From density inequalities to an energy bound: the fermium atom

The fermium atom has 100 electrons and a fixed nucleus, with H = Σᵢ(−½∇ᵢ² − 100/rᵢ) + W (continuum, nonrelativistic, atomic units), where W sums 1/rᵢⱼ over 4950 pairs. A state with density ρ has kinetic energy T ≥ K∫ρ^(5/3) with K = 2.235 (Lieb–Thirring, with Frank, Hundertmark, Jex and Nam's constant), and ⟨W⟩ ≥ D(ρ) − C∫ρ^(4/3) with C = 1.68 (Lieb–Oxford), where D is the Hartree energy. Use them to bound Fm's lowest energy E.

Bounds are rounded outwards (lower ones down, upper ones up). Gaps and percentages come from the printed numbers.

The Hartree–Fock determinant [Rn] 5f¹³ 7s ³F° gives E ≤ −31282. It has T = 31283 against K∫ρ^(5/3) = 23309, and a repulsion 496 below its Hartree energy against the allowance C∫ρ^(4/3) = 1089 (ρ spherically averaged). So Lieb–Thirring gives away 7974, or 25% of T, and Lieb–Oxford 593.

Without W, Lieb–Thirring gives E ≥ −1.471 × 100² × 100^(1/3) ≥ −68278, where the exact shells give −100²(2/2 + 8/8 + 18/18 + 32/32 + 40/50) ≥ −48000. To keep W, use D(ρ) ≥ ∫Vρ − D(σ), which drops D(ρ − σ) ≥ 0. Here σ is a sum of Gaussians of charges q and radii a, with the potential V = Σq erf(r/a)/r. Then E ≥ 100μ − D(σ) + ∫min[Kρ^(5/3) − Cρ^(4/3) − (100/r − V + μ)ρ], minimized over ρ at each point. With (q, a) = (2.9, 0.011), (15.8, 0.055), (39.1, 0.18), (39.6, 0.59) and μ = −1.5, E ≥ −47279. That beats the bare shells by 721.

Instead, apply Lieb–Thirring only to a share ε of T, just to tame the concave term, and keep the rest exact. As f(ρ) = εKρ^(5/3) − Cρ^(4/3) ≥ −C²ρ/(4εK), that costs about εT + 100C²/(4εK) = 31283ε + 31.6/ε, which suggests ε ≈ 0.032. The full bound is best at ε = 0.031, which leaves 100 electrons in h = −0.4845∇² − 100/r + V − C²/(0.124K), a shift of about 10.2. Then (q, a) = (2.2, 0.012), (12.2, 0.056), (34.1, 0.19), (31.2, 0.52), (18.9, 1.3) gives D(σ) ≤ 12265.94 (the unrounded sum of self-energies near 161, 1060, 2442, 747, 110 and cross terms near 529, 445, 149, 36.1, 2370, 821, 200, 2168, 554, 475) and, per electron, the lower bounds 1s² −4502.09, 2s² −796.43, 2p⁶ −771.85, 3s² −212.22, 3p⁶ −200.29, 3d¹⁰ −177.80, 4s² −62.37, 4p⁶ −56.70, 4d¹⁰ −46.04, 4f¹⁴ −31.44, 5s² −21.18, 5p⁶ −18.91, 5d¹⁰ −14.90, 6s² −11.43, 6p⁶ −10.85, 7s² −10.40, 5f¹² −10.36, so E ≥ −20535.72 − 12265.94 ≥ −32802.

A better line under f is a tangent to its convex envelope g, taken at the local value of σ: f(ρ) ≥ g(σ) + g′(σ)(ρ − σ). For ε = 0.046, g = f above ρ = (C/(2εK))³ = 545, where the determinant has about 25 electrons. Now h = −0.477∇² − 100/r + V + g′(σ), with (q, a) = (0.15, 0.0044), (1.2, 0.01), (5.6, 0.036), (16.5, 0.097), (37.9, 0.26), (35.3, 0.85). The tables give its terms at a few radii (adding V's parts as rounded), and then its filled levels beside the unscreened ones.

r | σ | V | g′(σ)
0.01 | 105000 | 15 + 101 + 171 + 191 + 164 + 47 = 689 | 276
0.03 | 14100 | 5 + 40 + 142 + 186 + 164 + 47 = 584 | 45.9
0.1 | 1480 | 1 + 12 + 56 + 141 + 157 + 47 = 414 | −3.27
0.3 | 112 | 0.5 + 4.0 + 18.7 + 55.0 + 113.4 + 45.0 = 236.6 | −6.86
1 | 2.59 | 0.1 + 1.2 + 5.6 + 16.5 + 37.9 + 31.9 = 93.2 | −6.86
3 | under 0.001 | 0.05 + 0.40 + 1.87 + 5.50 + 12.63 + 11.77 = 32.22 | −6.86
10 | under 0.001 | 0.01 + 0.12 + 0.56 + 1.65 + 3.79 + 3.53 = 9.66 | −6.86

subshell | electrons | −100²/(1.908n²) | determinant's orbital energy | level ≥
1s | 2 | −5241 | −4417 | −4331.26
2s | 2 | −1310 | −786 | −774.01
2p | 6 | −1310 | −762 | −752.86
3s | 2 | −582 | −206 | −206.02
3p | 6 | −582 | −194 | −195.26
3d | 10 | −582 | −172 | −174.76
4s | 2 | −328 | −55.4 | −58.51
4p | 6 | −328 | −49.6 | −53.27
4d | 10 | −328 | −38.8 | −43.31
4f | 14 | −328 | −23.8 | −29.26
5s | 2 | −210 | −12.5 | −18.25
5p | 6 | −210 | −10.0 | −16.08
5d | 10 | −210 | −5.71 | −12.16
6s | 2 | −146 | −1.58 | −8.49
6p | 6 | −146 | −0.867 | −8.03
7s | 2 | −107 | −0.134 | −7.53
5f | 12 | −210 | −0.557 | −7.52

With D(σ) ≤ 12297.94 (the unrounded sum of self-energies near 2.04, 57.4, 348, 1120, 2204, 585 and cross terms near 18.6, 26.1, 28.8, 24.7, 7.03, 203, 229, 197, 56.2, 1008, 912, 262, 2543, 768, 1698) and ∫[σg′(σ) − g(σ)] ≤ 427.54, E ≥ −19763.32 − 12297.94 − 427.54 ≥ −32489. Other shares, with σ refitted, give:

ε | constant shift: E ≥ | tangent: E ≥ | gain
0.01 | −34266 | −34255 | 11
0.02 | −33005 | −32922 | 83
0.09 | −34195 | −32704 | 1491
0.2 | −38655 | −33638 | 5017

Evaluating each step in the determinant splits the gap (uncertified):

step | constant, ε = 0.031 | tangent, ε = 0.046
Lieb–Oxford | 593 | 593
Lieb–Thirring on εT | 247 | 367
replacing f by a line | 652 | 228
D(ρ − σ) | 8 | 5
the rest (orbital relaxation, mesh and rounding) | 20 | 14

The pointwise, constant and tangent bounds miss the determinant by 51%, 4.9% and 3.9% of its energy. In the last, Lieb–Oxford causes 49% of the gap. The bound −32489 closes 93% of the bare shells' gap. Onsager's smearing, which needs no share of T, gives the best bound, E ≥ −31767. The pointwise, constant and tangent bounds took 0.5, 2 and 10 seconds, but the constant one started from the σ of Onsager's bound, which took 7.